54 particles with the Coulomb repulsion 1/r in a periodic 3D cell

54 identical classical particles lie in a periodic cell of volume 54, which is a cube. They and their images interact by v(r) = 1/r, in a uniform neutralizing background. Enclose e₀, the least value of the energy per particle e.

Bounds, including the one on the difference from the infinite crystal, are rounded outwards (lower ones down, upper ones up) after allowing for numerical error, which can move even a round value. Gaps come from the printed bounds.

The edges are 3.78, 3.78, 3.78, and the wave exp(2πik·x) with indices (n₁ n₂ n₃) has k² = q/14.287, where q = n₁² + n₂² + n₃². Take Ewald's split v = s + w with s = erfc(√π r)/r, and let a hat denote the Fourier transform. Then e = b + ½ Σ s(r) + ½ Σ m ŵ(k). The first sum is over a particle's partners and images, averaged over particles, and the second over k ≠ 0, with m = |Σ exp(2πik·x)|²/2916. The constant is b = [−ŝ(0) − w(0)]/2 = −1.5. Both sums are nonnegative, so e₀ ≥ −1.5001.

A Bravais lattice fits if its reciprocal basis has integer indices with determinant ±54. The best found are:
basis | q | first three r (partners) | ½ Σ s | ½ Σ m ŵ | e, at most
(1 1 4) (4 1 1) (1 4 1) | 18, 18, 18 | 1.091 (8), 1.26 (6), 1.782 (12) | 0.0267 | 0.0291 | −1.4442
(2 3 −1) (3 −1 −3) (1 0 4) | 14, 19, 17 | 1.062 (2), 1.071 (2), 1.075 (2) | 0.02934 | 0.03345 | −1.4372
(1 2 3) (1 4 −1) (3 −3 0) | 14, 18, 18 | 1.029 (2), 1.091 (6), 1.26 (4) | 0.029560 | 0.033443 | −1.4369
(2 −1 −3) (1 −4 0) (4 2 0) | 14, 17, 20 | 0.995 (2), 1.093 (2), 1.133 (2) | 0.0299 | 0.0334 | −1.4367
None of 304 numerical descents beats the first.

Following Delsarte and Yudin, move a function g(x) = Σ g_k cos(2πk·x)/54 from the first sum to the second. Both stay nonnegative if g lies below s summed over images and g_k ≥ −ŵ(k), and the bound rises by [g₀ − g(0)]/2. Linear programs find g, and Taylor bounds on boxes prove the inequality. Gaps are relative to the 0.0558 between b and the upper bound. Unused waves have g_k = 0, so their ½ Σ m ŵ is dropped, which is listed for the best trial on the same scale. The relaxed (dual) optimum can give an unused wave an impossible m ≤ −0.002, and the first with k² < 5.5 is named.
q up to | waves | lower bound | gap | dropped | violated | seconds
5 | 56 | −1.4969 | 94% | 52% | m(2 1 1) = −0.28 | 0.2
10 | 146 | −1.4815 | 67% | 52% | m(3 1 1) = −0.19 | 0.5
17 | 304 | −1.4761 | 57% | 52% | m(4 2 2) = −0.096 | 0.7
34 | 846 | −1.4481 | 7.0% | 0.26% | m(5 3 1) = −0.081 | 1.9
52 | 1574 | −1.4474 | 5.7% | under 0.1% | m(6 4 3) = −0.030 | 7.0
69 | 2468 | −1.4474 | 5.7% | under 0.1% | m(6 5 3) = −0.050 | 9.6
So −1.4474 ≤ e₀ ≤ −1.4442.

Some waves of the best certificate, with m averaged over those related by symmetry (uncertified; 0 means zero within the solvers' tolerance):
indices | number | q | k | ŵ | ŵ + g_k | m, relaxed | m, trial
(1 0 0) | 6 | 1 | 0.265 | 3.65 | 3.67 | 0 | 0
(1 1 0) | 12 | 2 | 0.374 | 1.46 | 1.47 | 0 | 0
(1 1 1) | 8 | 3 | 0.458 | 0.784 | 0.783 | 0 | 0
(2 2 0) | 12 | 8 | 0.748 | 0.0979 | 0.0789 | 0 | 0
(2 2 1) | 24 | 9 | 0.794 | 0.0698 | 0.0517 | 0 | 0
(3 0 0) | 6 | 9 | 0.794 | 0.0698 | 0.0520 | 0 | 0
(3 1 0) | 24 | 10 | 0.837 | 0.0504 | 0.0333 | 0 | 0
(3 1 1) | 24 | 11 | 0.877 | 0.0368 | 0.0209 | 0 | 0
(2 2 2) | 8 | 12 | 0.916 | 0.0271 | 0.0129 | 0 | 0
(3 2 0) | 24 | 13 | 0.954 | 0.0201 | 0.00722 | 0 | 0
(3 2 1) | 48 | 14 | 0.990 | 0.0150 | 0.0040 | 0 | 0
(4 0 0) | 6 | 16 | 1.058 | 0.00843 | 0.0011 | 0 | 0
(3 2 2) | 24 | 17 | 1.091 | 0.00637 | 0 | 0.035 | 0
(4 1 0) | 24 | 17 | 1.091 | 0.00637 | 0.00020 | 0 | 0
(3 3 0) | 12 | 18 | 1.122 | 0.00483 | 0 | 0.18 | 0.50
(4 1 1) | 24 | 18 | 1.122 | 0.00483 | 0 | 0.18 | 0.25
(3 3 1) | 24 | 19 | 1.153 | 0.00367 | 0 | 0.14 | 0
(4 2 0) | 24 | 20 | 1.183 | 0.00280 | 0 | 0.074 | 0
(4 2 1) | 48 | 21 | 1.212 | 0.00214 | 0 | 0.012 | 0
(3 3 2) | 24 | 22 | 1.241 | 0.00164 | 0 | 0.025 | 0
(4 4 2) | 24 | 36 | 1.587 | 4.61×10⁻⁵ | 0.00025 | 0 | 0.25
Over all waves, and from unrounded values, the trial's ½ Σ (ŵ + g_k) m is 25% of the gap, with 25% from (4 4 2), and its pairs' s − g is the rest.

The infinite bcc crystal has e = −1.4442. The trial matches that, and nothing in this cell is more than 0.0032 lower.